# A lower bound on the energy of every unrestricted Hartree–Fock determinant with a given spin projection: one C–H σ bond and one Ga–C σ bond of the molecule [CH3][Ga]([Cl])[Cl]

The molecule CH₃Cl₂Ga (SMILES [CH3][Ga]([Cl])[Cl], with its heavy atoms numbered from the left). Bond lengths in Å: C–Ga 2.04; C–H6 1.09. We keep 4 electrons in 4 localized RHF/def2-SVP orbitals, and freeze the other 70. Filled in the mean field: 1 = σ(C–H6), 2 = σ(C–Ga). Empty: 3 = σ*(C–Ga), 4 = σ*(C–H6).

H = Σ h_pq E_pq + ½ Σ (pq|rs) (E_pq E_rs − δ_qr E_ps), where E_pq = a†_p↑ a_q↑ + a†_p↓ a_q↓. It is defined by these rounded integrals, in units of 5 millihartree, with h_pq = h_qp and (pq|rs) = (qp|rs) = (rs|pq). Any others are zero.
h11 = −421, h22 = −368, h33 = −237, h44 = −250, h12 = −28, h13 = −7, h14 = −28, h23 = −54, h24 = −9, h34 = −7
(11|11) = 136, (11|22) = 77, (11|33) = 70, (11|44) = 125, (22|22) = 108, (22|33) = 89, (22|44) = 78, (33|33) = 82, (33|44) = 71, (44|44) = 126
(12|12) = 4, (13|13) = 3, (14|14) = 30, (23|23) = 21, (24|24) = 4, (34|34) = 3
(11|12) = 4, (11|13) = 1, (11|14) = −1, (11|23) = 21, (11|24) = 5, (22|12) = 4, (22|13) = 4, (22|14) = 16, (22|23) = 15, (22|24) = 1, (33|12) = 3, (33|13) = 3, (33|14) = 15, (33|23) = 11, (33|24) = 1, (33|34) = −1, (44|12) = 3, (44|13) = 1, (44|14) = −2, (44|23) = 23, (44|24) = 3, (44|34) = −1
(12|13) = 3, (12|14) = 1, (12|23) = 1, (12|24) = 3, (12|34) = 3, (13|14) = 1, (13|24) = 2, (13|34) = 3, (14|23) = 9, (14|24) = −1, (14|34) = −1, (23|34) = −1, (24|34) = 3

Proved bounds are rounded outwards, and the gaps between them come from the printed numbers. Means, estimates and other approximate numbers below are rounded one at a time, so a list of them can miss its exact total in the last digit, and one that shows as zero may just be small.

Let E be the lowest energy of any single determinant with two up and two down electrons, whose orbitals are real combinations of these and may differ between the spins. A self-consistent field calculation finds only a stationary point. The aim is to prove how far below it the global minimum can be.

## The energy as a quadratic polynomial

A determinant is described by a density matrix γ for each spin, which is symmetric, has γ² = γ, and has the number of electrons as its trace. The mean-field determinant |2200⟩ has the energy −1034. If δ↑ and δ↓ are the changes in γ from it, and δ is their sum, the energy changes by exactly
Σ_σ tr F_σ δ_σ + ½ Σ (pq|rs) δ_pq δ_rs − ½ Σ_σ Σ (pr|qs) δ_σpq δ_σrs.
Its Fock matrix F_σpq = h_pq + Σ (pq|rs)(γ↑ + γ↓)_rs − Σ (pr|qs) γ_σrs is
for both spins: F11 = −135, F22 = −110, F33 = 57, F44 = 122, F12 = −20, F13 = 1, F24 = 1, F34 = −8
The exchange term makes this polynomial non-convex. But we may add Σ_σ tr Λ_σ (γ_σ² − γ_σ) for any symmetric matrices Λ, as that is zero for every determinant. It adds tr Λ δ² to the quadratic part. If that makes it positive definite, completing the square gives a lower bound. We settle for the first such bound that comes within 2 millihartree of our upper bound, if one does.

## The natural multipliers

To cancel the linear terms among the filled orbitals and among the empty ones, take Λ = γ (μ − F) γ + (1 − γ)(F − μ)(1 − γ), where μ is free because the trace of δ_σ is zero. That leaves only the elements of F between filled and empty orbitals, which vanish at a stationary point. Choose μ to make the quadratic part as positive as possible:
for both spins, μ = −11: Λ11 = 124, Λ22 = 99, Λ33 = 68, Λ44 = 133, Λ12 = 20, Λ34 = −8

Two kinds of change are most likely to make the quadratic part negative, because they move the two spins oppositely and so cost no Coulomb energy. Let Δ = F_aa − F_ii, averaged over the spins that move. Rotating a filled orbital i towards an empty one a, with δ↑_ia = −δ↓_ia = x, gives 2x² (Δ − (ii|aa) − (ia|ia)). Moving occupation, with δ↑_aa = −δ↑_ii = −δ↓_aa = δ↓_ii = x, gives 2x² (Δ − ½ (ii|ii) − ½ (aa|aa) + (ia|ia)).

| i → a | Δ | bracket for rotating | bracket for moving occupation |
| --- | --- | --- | --- |
| 1 → 3 | 192 | 119 | 86 |
| 1 → 4 | 257 | 102 | 156 |
| 2 → 3 | 167 | 57 | 93 |
| 2 → 4 | 232 | 150 | 119 |

An exact Cholesky factorization shows that the quadratic part is positive definite on traceless δ↑ and δ↓. Its lowest eigenvalue, for tr δ↑² + tr δ↓² = 1, is about 23. Completing the square on the linear terms that remain puts the polynomial's minimum at most 0.03 below −1034, so E ≥ −1034.03.

Going downhill numerically from 40 random starts gets only about 0.028 below the mean field, so we keep the mean-field determinant.

## What correlation adds

Let E′ be the lowest energy of any state of 4 electrons.

H is small enough to diagonalize numerically, so we use the ground state and its energy to choose a short trial state, allowing up to six configurations and 20 determinants in all. For an upper bound, mix these configurations, where |2200⟩ means a†_1↑ a†_1↓ a†_2↑ a†_2↓ acting on the vacuum, and so on:
φ1 = |2200⟩
φ2 = |0202⟩
φ3 = |2020⟩
φ4 = |↑↑↓↓⟩ − 2|↑↓↑↓⟩ + |↑↓↓↑⟩ + |↓↑↑↓⟩ − 2|↓↑↓↑⟩ + |↓↓↑↑⟩
The determinant |2200⟩ has the energy −2·421 − 2·368 + 136 + 108 + 4·77 − 2·4 = −1034. By the Slater–Condon rules, the lower triangle of ⟨φi|H + 1034|φj⟩ is
φ1: 0
φ2: 30, 336
φ3: 21, 0, 210
φ4: 54, 36, 36, 3480
Take ψ′ = 100 φ1 − 9 φ2 − 10 φ3 − φ4. Then ⟨ψ′|H + 1034|ψ′⟩ = −53736 and ⟨ψ′|ψ′⟩ = 10193, so E′ ≤ −1034 − 53736/10193 ≤ −1039.27.

So no such determinant comes within 5.24 of the true energy.

## Result

So −1034.03 ≤ E ≤ −1034.00 is proved for this Hamiltonian. No such determinant is more than 0.03 below the mean-field one.

# The same method for one C–H σ bond and one Ga–C σ bond of the molecule [CH3][Ga]([Cl])[Cl] with its C–Ga bond stretched to 2.85 Å

The molecule CH₃Cl₂Ga (SMILES [CH3][Ga]([Cl])[Cl], with its heavy atoms numbered from the left), with its C–Ga bond stretched from 2.04 to 2.85 Å. Bond lengths in Å: C–H6 1.09. We keep 4 electrons in 4 localized RHF/def2-SVP orbitals, and freeze the other 70. Filled in the mean field: 1 = σ(C–H6), 2 = σ(C–Ga). Empty: 3 = σ*(C–Ga), 4 = σ*(C–H6).

H = Σ h_pq E_pq + ½ Σ (pq|rs) (E_pq E_rs − δ_qr E_ps), where E_pq = a†_p↑ a_q↑ + a†_p↓ a_q↓. It is defined by these rounded integrals, in units of 5 millihartree, with h_pq = h_qp and (pq|rs) = (qp|rs) = (rs|pq). Any others are zero.
h11 = −403, h22 = −289, h33 = −241, h44 = −228, h12 = −14, h13 = −5, h14 = −21, h23 = −54, h24 = −7, h34 = −8
(11|11) = 139, (11|22) = 65, (11|33) = 68, (11|44) = 126, (22|22) = 80, (22|33) = 75, (22|44) = 65, (33|33) = 76, (33|44) = 68, (44|44) = 126
(12|12) = 3, (13|13) = 4, (14|14) = 30, (23|23) = 23, (24|24) = 3, (34|34) = 3
(11|13) = −1, (11|23) = 25, (11|24) = 5, (22|12) = 4, (22|13) = 4, (22|14) = 12, (22|23) = 8, (22|24) = 1, (22|34) = 1, (33|12) = 3, (33|13) = 3, (33|14) = 14, (33|23) = 10, (44|13) = −1, (44|14) = −2, (44|23) = 25, (44|24) = 4, (44|34) = −1
(12|13) = 3, (12|14) = 2, (12|23) = 1, (12|24) = 2, (12|34) = 2, (13|14) = 1, (13|24) = 2, (13|34) = 3, (14|23) = 9, (14|24) = −2, (14|34) = −1, (23|24) = 1, (23|34) = −1, (24|34) = 3

Let E be the lowest energy of any single determinant with two up and two down electrons, whose orbitals are real combinations of these and may differ between the spins.

## The energy as a quadratic polynomial

The mean-field determinant |2200⟩ has the energy −911.
Its Fock matrix F_σpq = h_pq + Σ (pq|rs)(γ↑ + γ↓)_rs − Σ (pr|qs) γ_σrs is
for both spins: F11 = −137, F22 = −82, F33 = 18, F44 = 121, F12 = −10, F13 = 1, F14 = 1, F23 = 1, F24 = 2, F34 = −8

## The natural multipliers

Choose μ to make the quadratic part as positive as possible:
for both spins, μ = −28: Λ11 = 109, Λ22 = 54, Λ33 = 46, Λ44 = 149, Λ12 = 10, Λ34 = −8

| i → a | Δ | bracket for rotating | bracket for moving occupation |
| --- | --- | --- | --- |
| 1 → 3 | 155 | 83 | 51.5 |
| 1 → 4 | 258 | 102 | 155.5 |
| 2 → 3 | 100 | 2 | 45 |
| 2 → 4 | 203 | 135 | 103 |

Here the quadratic part isn't positive. Its lowest eigenvalue, for tr δ↑² + tr δ↓² = 1, is about −0.59. For example, with the nonzero elements
δ↑11 = −2, δ↑22 = 1, δ↑33 = 2, δ↑44 = −1, δ↑12 = 1, δ↑23 = 10, δ↑24 = 1, δ↓11 = 2, δ↓22 = −1, δ↓33 = −2, δ↓44 = 1, δ↓12 = −1, δ↓23 = −10, δ↓24 = −1
it is −154. Either there is a lower determinant, or these multipliers are too weak to show that there isn't.

Going downhill numerically from 40 random starts finds nothing that is even a millihartree lower.

## Using the limits on the occupations

So far nothing says directly that each occupation lies between 0 and 1. The term (pp|pp) δ↑_pp δ↓_pp can then be negative even for a filled or an empty orbital, by taking one spin's occupation outside that range. But γ↑_pp γ↓_pp and (1 − γ↑_pp)(1 − γ↓_pp) are nonnegative, so we may subtract multiples of them, which cancels part of that term. Tuning for the most positive quadratic part, with a penalty on large multiples, finds no product of occupations worth subtracting here.

## Tuning all the multipliers

Large enough multipliers always make the quadratic part positive, but they leave a linear term, and completing the square then costs something. Tuning all the multipliers numerically for the best bound, with a safety margin so that the quadratic part stays positive when they are rounded, gives
for both spins: Λ11 = 108.5, Λ22 = 53.5, Λ33 = 47.1, Λ44 = 149.5, Λ12 = 9.9, Λ23 = 2.9, Λ34 = −7.8
with no products of occupations subtracted.

An exact Cholesky factorization shows that the quadratic part is positive definite on traceless δ↑ and δ↓. Its lowest eigenvalue, for tr δ↑² + tr δ↓² = 1, is about 0.29. Completing the square on the linear terms that remain puts the polynomial's minimum at most 0.11 below −911, so E ≥ −911.11.

## What correlation adds

Let E′ be the lowest energy of any state of 4 electrons.

H is small enough to diagonalize numerically, so we use the ground state and its energy to choose a short trial state, allowing up to six configurations and 20 determinants in all. For an upper bound, mix these configurations, where |2200⟩ means a†_1↑ a†_1↓ a†_2↑ a†_2↓ acting on the vacuum, and so on:
φ1 = |2200⟩
φ2 = |2020⟩
φ3 = |0202⟩
φ4 = |↑↑↓↓⟩ − 2|↑↓↑↓⟩ + |↑↓↓↑⟩ + |↓↑↑↓⟩ − 2|↓↑↓↑⟩ + |↓↓↑↑⟩
The determinant |2200⟩ has the energy −2·403 − 2·289 + 139 + 80 + 4·65 − 2·3 = −911. By the Slater–Condon rules, the lower triangle of ⟨φi|H + 911|φj⟩ is
φ1: 0
φ2: 23, 102
φ3: 30, 0, 337
φ4: 54, 42, 42, 2874
Take ψ′ = 50 φ1 − 10 φ2 − 4 φ3 − φ4. Then ⟨ψ′|H + 911|ψ′⟩ = −20758 and ⟨ψ′|ψ′⟩ = 2628, so E′ ≤ −911 − 20758/2628 ≤ −918.89.

So no such determinant comes within 7.78 of the true energy.

## Result

So −911.11 ≤ E ≤ −911.00 is proved for this Hamiltonian. No such determinant is more than 0.11 below the mean-field one.

# The same method for one C–H σ bond and one Ga–C σ bond of the molecule [CH3][Ga]([Cl])[Cl] with its C–Ga bond stretched to 5.05 Å

The molecule CH₃Cl₂Ga (SMILES [CH3][Ga]([Cl])[Cl], with its heavy atoms numbered from the left), with its C–Ga bond stretched from 2.04 to 5.05 Å. Bond lengths in Å: C–H6 1.09. We keep 4 electrons in 4 localized RHF/def2-SVP orbitals, and freeze the other 70. Filled in the mean field: 1 = σ(C–H6), 2 = σ(C–Ga). Empty: 3 = σ*(C–Ga), 4 = σ*(C–H6).

H = Σ h_pq E_pq + ½ Σ (pq|rs) (E_pq E_rs − δ_qr E_ps), where E_pq = a†_p↑ a_q↑ + a†_p↓ a_q↓. It is defined by these rounded integrals, in units of 5 millihartree, with h_pq = h_qp and (pq|rs) = (qp|rs) = (rs|pq). Any others are zero.
h11 = −376, h22 = −214, h33 = −217, h44 = −200, h12 = 1, h13 = −1, h14 = −15, h23 = −58, h24 = −8, h34 = −6
(11|11) = 140, (11|22) = 48, (11|33) = 64, (11|44) = 126, (22|22) = 56, (22|33) = 56, (22|44) = 47, (33|33) = 64, (33|44) = 63, (44|44) = 125
(12|12) = 3, (13|13) = 4, (14|14) = 30, (23|23) = 27, (24|24) = 2, (34|34) = 3
(11|12) = −3, (11|13) = −2, (11|14) = 1, (11|23) = 31, (11|24) = 6, (11|34) = −2, (22|12) = 2, (22|13) = 2, (22|14) = 7, (33|12) = 2, (33|13) = 1, (33|14) = 13, (33|23) = 13, (33|34) = −1, (44|12) = −3, (44|13) = −1, (44|14) = −2, (44|23) = 30, (44|24) = 5, (44|34) = −3
(12|13) = 3, (12|14) = 3, (12|23) = 1, (12|24) = 1, (12|34) = 2, (13|14) = 1, (13|23) = 1, (13|24) = 2, (13|34) = 3, (14|23) = 9, (14|24) = −2, (14|34) = −1, (23|24) = 2, (23|34) = −2, (24|34) = 2

Let E be the lowest energy of any single determinant with two up and two down electrons, whose orbitals are real combinations of these and may differ between the spins.

## The energy as a quadratic polynomial

The mean-field determinant |2200⟩ has the energy −798.
Its Fock matrix F_σpq = h_pq + Σ (pq|rs)(γ↑ + γ↓)_rs − Σ (pr|qs) γ_σrs is
for both spins: F11 = −143, F22 = −65, F33 = −8, F44 = 114, F14 = −1, F23 = 1, F24 = 1, F34 = −13

## The natural multipliers

Choose μ to make the quadratic part as positive as possible:
for both spins, μ = −53: Λ11 = 90, Λ22 = 12, Λ33 = 45, Λ44 = 167, Λ34 = −13

| i → a | Δ | bracket for rotating | bracket for moving occupation |
| --- | --- | --- | --- |
| 1 → 3 | 135 | 67 | 37 |
| 1 → 4 | 257 | 101 | 154.5 |
| 2 → 3 | 57 | −26 | 24 |
| 2 → 4 | 179 | 130 | 90.5 |

Here the quadratic part isn't positive. Its lowest eigenvalue, for tr δ↑² + tr δ↓² = 1, is about −16. For example, with the nonzero elements
δ↑23 = 1, δ↓23 = −1
it is −52. Either there is a lower determinant, or these multipliers are too weak to show that there isn't.

## A lower determinant

Going downhill numerically from 40 random starts, and keeping the lowest result, leads to these orbitals, as unnormalized combinations of orbitals 1 to 4:
for spin up: (1, 0, 0.02, 0.01) and (0, 1, 0.63, 0.06)
for spin down: (1, 0, −0.04, −0.03) and (0, 1, −0.52, −0.05)
Its occupations are about (2.00, 1.50, 0.50, 0.01), and its mean of S² is about 0.75. Evaluating its energy exactly gives E ≤ −804.81, which is about 6.81 below the mean field.

Its Fock matrix, which the working uses unrounded, has these elements, apart from any that round to zero:
for spin up: F11 = −135.6, F22 = −57.2, F33 = −25.6, F44 = 122.1, F12 = −1.9, F13 = −3.3, F14 = −2.2, F23 = −31.9, F24 = −2, F34 = −15
for spin down: F11 = −129.8, F22 = −59.1, F33 = −0.8, F44 = 126.1, F12 = 3.6, F13 = 3.5, F14 = 6.9, F23 = 40.7, F24 = 4.1, F34 = −13.2

With the same rule for Λ about this determinant, the best choice is μ = −29 for spin up and μ = −27 for spin down.

The quadratic part's lowest eigenvalue is then about −1.7, which isn't enough.

## Using the limits on the occupations

Tuning for the most positive quadratic part, with a penalty on large multiples, and then rounding, subtract
18(1 − γ↑22)(1 − γ↓22)

With the same rule for Λ about this determinant, the best choice is μ = −28 for spin up and μ = −28 for spin down.

The quadratic part's lowest eigenvalue is then about −1.5, which isn't enough.

## Tuning all the multipliers

Tuning all the multipliers numerically for the best bound, with a safety margin so that the quadratic part stays positive when they are rounded, gives
for spin up: Λ11 = 107.2, Λ22 = 55.6, Λ33 = 35.6, Λ44 = 150.5, Λ12 = 1.6, Λ13 = 4.7, Λ23 = 5.4, Λ24 = 1.5, Λ34 = −12.5
for spin down: Λ11 = 102.2, Λ22 = 41.9, Λ33 = 43.5, Λ44 = 154.8, Λ12 = 1, Λ13 = 4.7, Λ14 = 1.2, Λ23 = 4.9, Λ24 = 0.2, Λ34 = −11.8
with no products of occupations subtracted.

An exact Cholesky factorization shows that the quadratic part is positive definite on traceless δ↑ and δ↓. Its lowest eigenvalue, for tr δ↑² + tr δ↓² = 1, is about 0.31. Completing the square on the linear terms that remain puts the polynomial's minimum at most 1.72 below −804.81, so E ≥ −806.53.

That leaves room for a lower determinant, so we try 260 more random starts, but they do no better than the first 40.

## What correlation adds

Let E′ be the lowest energy of any state of 4 electrons.

H is small enough to diagonalize numerically, so we use the ground state and its energy to choose a short trial state, allowing up to six configurations and 20 determinants in all. For an upper bound, mix these configurations, where |2↑↓0⟩ means a†_1↑ a†_1↓ a†_2↑ a†_3↓ acting on the vacuum, and so on:
φ1 = |2200⟩
φ2 = |2020⟩
φ3 = |0202⟩
φ4 = |2↑↓0⟩ − |2↓↑0⟩
φ5 = |↑↑↓↓⟩ − 2|↑↓↑↓⟩ + |↑↓↓↑⟩ + |↓↑↑↓⟩ − 2|↓↑↓↑⟩ + |↓↓↑↑⟩
φ6 = |0022⟩
The determinant |2200⟩ has the energy −2·376 − 2·214 + 140 + 56 + 4·48 − 2·3 = −798. By the Slater–Condon rules, the lower triangle of ⟨φi|H + 798|φj⟩ is
φ1: 0
φ2: 27, 64
φ3: 30, 0, 335
φ4: 2, 28, 0, 110
φ5: 54, 42, 42, 30, 2646
φ6: 0, 30, 27, 0, 54, 399
Take ψ′ = 50 φ1 − 19 φ2 − 4 φ3 + 3 φ4 − φ5 + 2 φ6. Then ⟨ψ′|H + 798|ψ′⟩ = −38772 and ⟨ψ′|ψ′⟩ = 2911, so E′ ≤ −798 − 38772/2911 ≤ −811.31.

So no such determinant comes within 4.78 of the true energy.

## Result

So −806.53 ≤ E ≤ −804.81 is proved for this Hamiltonian. No such determinant is more than 1.72 below the one that was found.